The one-dimensional soft-Coulomb model of [H–He–H]²⁺

Two electrons on a continuous line repel by w(r) = 1/√(r² + 1), in atomic units. Fixed nuclei of charges 1, 2 and 1 at x = −2, −0.5 and 2 attract each with v(x) = −1/√((x + 2)² + 1) − 2/√((x + 0.5)² + 1) − 1/√((x − 2)² + 1). E is the lowest singlet, and E′ the lowest triplet. Nuclear repulsion is not included.

Bounds, including those on v and orbital energies, are rounded outwards (lower ones down, upper ones up). Gaps come from the printed numbers.

Cutting the line at ±8 with Neumann conditions can only lower E, and v ≥ −0.529 outside. With one or two electrons out there, their repulsion dropped and the rest bounded as below, the energy is at least −2.481 − 0.529 = −3.010 or −2 × 0.529 = −1.058. So a lower bound for |x| < 8 holds on the whole line, up to −3.010.

At the nuclei, v(−2) = −1 − 2/√3.25 − 1/√17 = −2.352, v(−0.5) = −1/√3.25 − 2 − 1/√7.25 = −2.926 and v(2) = −1/√17 − 2/√7.25 − 1 = −1.985. Inside the cuts, orbitals 1 to 4 have energies of at least −2.481, −1.842, −1.438, −1.018. Dropping w gives E ≥ −2 × 2.481 = −4.962.

A preliminary trial state gives E ≤ −4.25. Bazley's inequality w ≥ P[P(w + c)⁻¹P]⁻¹P − c holds for any projection P and shift c > 0. If P keeps the orbital products with energy under the cutoff −4.25 + c, all others stay at or above −4.25, and a finite matrix gives the bound. For the orbitals (1,1) alone, ⟨w⟩ ≈ 0.744 would become 1/0.7079 − 0.7 ≈ 0.713 at c = 0.7. The cutoff −3.55 keeps (1,1), (1,2), (1,3) and (2,2), where 1/(w + 0.7) ≈ [[0.708, −0.016, 0.065, −0.060], [−0.016, 0.756, −0.058, 0.025], [0.065, −0.058, 0.862, −0.088], [−0.060, 0.025, −0.088, 0.834]]. From unrounded entries and orbital energies, H becomes [[−4.232, 0.019, −0.098, 0.091], [0.019, −3.692, 0.085, −0.030], [−0.098, 0.085, −3.432, 0.116], [0.091, −0.030, 0.116, −3.164]], which gives −4.256. The best trial state's main configurations in the first eight orbitals have these uncertified weights.
orbitals | energy | in that matrix's lowest state | in the best trial state
(1,1) | −2 × 2.481 = −4.962 | 0.9681 | 0.9626
(1,3) | −2.481 − 1.438 = −3.919 | 0.0188 | 0.0202
(2,2) | −2 × 1.842 = −3.684 | 0.0097 | 0.0105
(1,2) | −2.481 − 1.842 = −4.323 | 0.0034 | 0.0037
(1,4) | −2.481 − 1.018 = −3.499 | left out | 0.0009
(2,4) | −1.842 − 1.018 = −2.860 | left out | 0.0005
(2,3) | −1.842 − 1.438 = −3.280 | left out | 0.0004
all others | – | under 0.0005 | 0.0012

Rayleigh–Ritz with walls at ±8 gives upper bounds, and gaps are relative to w's effect, 0.709.
c | cutoff | Neumann states | lower | upper | gap | time
0.7 | −3.55 | 4 | −4.2560 | −4.2475 | 1.2% | 20 ms
1.5 | −2.75 | 12 | −4.2534 | −4.2512 | 0.31% | 20 ms
3 | −1.25 | 35 | −4.25273 | −4.25224 | 0.069% | 30 ms
10 | 5.75 | 191 | −4.2525977 | −4.2525897 | 0.0011% | 50 ms
So −4.2525977 ≤ E ≤ −4.2525897. Removing one electron leaves [H–He–H]³⁺ in [−2.48091, −2.48090], costing 1.7716797 to 1.7716977.

The same method encloses the other state.
state | bound without w (inside the cuts) | main orbitals and weight | lower | upper | minus E
lowest triplet | −4.323 | (1,2), 97% | −3.8827726 | −3.8827668 | [0.3698171, 0.3698309]

Moving the three nuclei gives:
spacings | nuclear repulsion | that plus E | E′ − E
0.5, 1.5 | 2w(0.5) + 2w(1.5) + w(2) = 3.3455 | [−1.65994, −1.65993] | [0.63459, 0.63461]
1, 2 | 2w(1) + 2w(2) + w(3) = 2.6249 | [−1.98936, −1.98935] | [0.47732, 0.47734]
1.5, 2.5 | 2w(1.5) + 2w(2.5) + w(4) = 2.09471737 | [−2.1578804, −2.1578723] | [0.3698171, 0.3698309]
2, 3 | 2w(2) + 2w(3) + w(5) = 1.7230 | [−2.21783, −2.21782] | [0.30204, 0.30206]
3, 4 | 2w(3) + 2w(4) + w(7) = 1.2589 | [−2.21595, −2.21594] | [0.23073, 0.23075]
So along this path the total has a local minimum between (1.5, 2.5) and (3, 4).